Six quantum particles joined as a network of 10 bonds: bounds from springs

Six distinguishable particles of mass 1 move in the three-dimensional continuum at zero total momentum. They are bonded along 12, 14, 15, 16, 23, 24, 25, 34, 35, 45, and H = Σpᵢ²/2mᵢ + Σ_bonds v(r), with ħ = 1. Bound the ground-state energy E for v = −1/√r and v = r.

Bounds are rounded outwards (lower ones down, upper ones up), and the constants in their formulas in the safe direction. Percentages come from the printed numbers.

If the kinetic energy is at least Σap², with each p conjugate to its bond, then E is at least the sum of the lowest levels e(a) of ap² + v. The naive split divides each particle's 1/2m equally among its bonds. Any springs kr²/2 on the bonds give a split that wastes nothing: if their ground state has ⟨r²⟩ = (3/2)D on a bond, then a = kD²/2 and p = Σₗ⟨rₗ·r⟩pₗ/⟨r²⟩ (optimized Hall–Post). In the tables D, a and e are rounded down in turn, and sums count each bond of a row. For k = 1 the normal modes' z = ω² solve (z − 5)²(z³ − 10z² + 28z − 18) = 0, and are 0.9139, 3.572, 5, 5, 5.514, so Σω = ΣD ≈ 9.666.
bonds | naive a | D | a
12, 14, 15 | 1/8 + 1/8 = 1/4 | 0.933760 | 0.435953
16 | 1/8 + 1/2 = 5/8 | 1.305173 | 0.851738
23, 34, 35 | 1/8 + 1/6 = 7/24 | 0.958852 | 0.459698
24, 25, 45 | 1/8 + 1/8 = 1/4 | 0.894427 | 0.399999

For v = −1/√r, scaling gives e(a) ≥ −0.438042/a^(1/3). The best springs obey k ∝ 1/D^(5/4), solved by iteration (0.05 s) and rounded.
bond | naive e | e at k = 1 | tuned k | D | a | e
12 (×3) | −0.6954 | −0.5778 | 0.91 | 0.9835 | 0.4401 | −0.5759
16 | −0.5124 | −0.4622 | 0.34 | 2.1565 | 0.7905 | −0.4738
23 (×3) | −0.6606 | −0.5676 | 0.89 | 1.0048 | 0.4492 | −0.5720
24 (×3) | −0.6954 | −0.5946 | 1 | 0.9128 | 0.4166 | −0.5866
Summing over bonds gives E ≥ −6.6666 (naive), −5.6822 (k = 1) and −5.6773 (tuned k). Parabolas α + 0.0552 kr²/2 that touch v lie above it, so envelope theory gives Σα + (3/2)Σω ≤ −7.7877 + 13.2598 × √0.0552, and E ≤ −4.6723. A Gaussian with variances sD has ⟨H⟩ ≤ 3.3150/s − 8.5171/s^(1/4), so E ≤ −5.5114 at s = 1.8. Write it as exp(−ρ²/4s). Any function of this hyperradius ρ sees at most −0.88400∇² − 16.404/√ρ in 15 dimensions, the operator that reproduces those terms, so E ≤ −5.5474. A sum of 50 Gaussians reaches −5.5985 (11 s).
Thus −5.6773 ≤ E ≤ −5.5985. Relative to the best upper bound, the three splits fall short by 19%, 1.5% and 1.4%, and the envelope misses by 17%. Tuning the springs closes 6% of the gap left at k = 1.

For v = r, scaling gives e(a) ≥ 2.3381 a^(1/3). The best springs obey k ∝ 1/√D, solved by iteration (0.05 s) and rounded.
bond | naive e | e at k = 1 | tuned k | D | a | e
12 (×3) | 1.472 | 1.77286 | 0.97 | 0.948922 | 0.436719 | 1.77390
16 | 1.999 | 2.21631 | 0.78 | 1.466073 | 0.838254 | 2.20455
23 (×3) | 1.550 | 1.80448 | 0.96 | 0.974612 | 0.455936 | 1.79955
24 (×3) | 1.472 | 1.72272 | 1 | 0.900754 | 0.405678 | 1.73083
Summing over bonds gives E ≥ 15.481 (naive), 18.11649 (k = 1) and 18.11739 (tuned k). Parabolas α + 0.821 kr²/2 that touch v lie above it, so envelope theory gives Σα + (3/2)Σω ≤ 6.395 + 14.122 × √0.821, and E ≤ 19.191. A Gaussian with variances sD has ⟨H⟩ ≤ 3.5303/s + 15.866 √s, so E ≤ 18.170 at s = 0.583. Functions of its hyperradius see at most −0.94142∇² + 4.1654 ρ in 15 dimensions, so E ≤ 18.157. A sum of 50 Gaussians reaches 18.140 (13 s).
Thus 18.11739 ≤ E ≤ 18.140. Relative to the best upper bound, the three splits fall short by 15%, 0.13% and 0.12%, and the envelope misses by 5.8%. Tuning the springs closes 4% of the gap left at k = 1.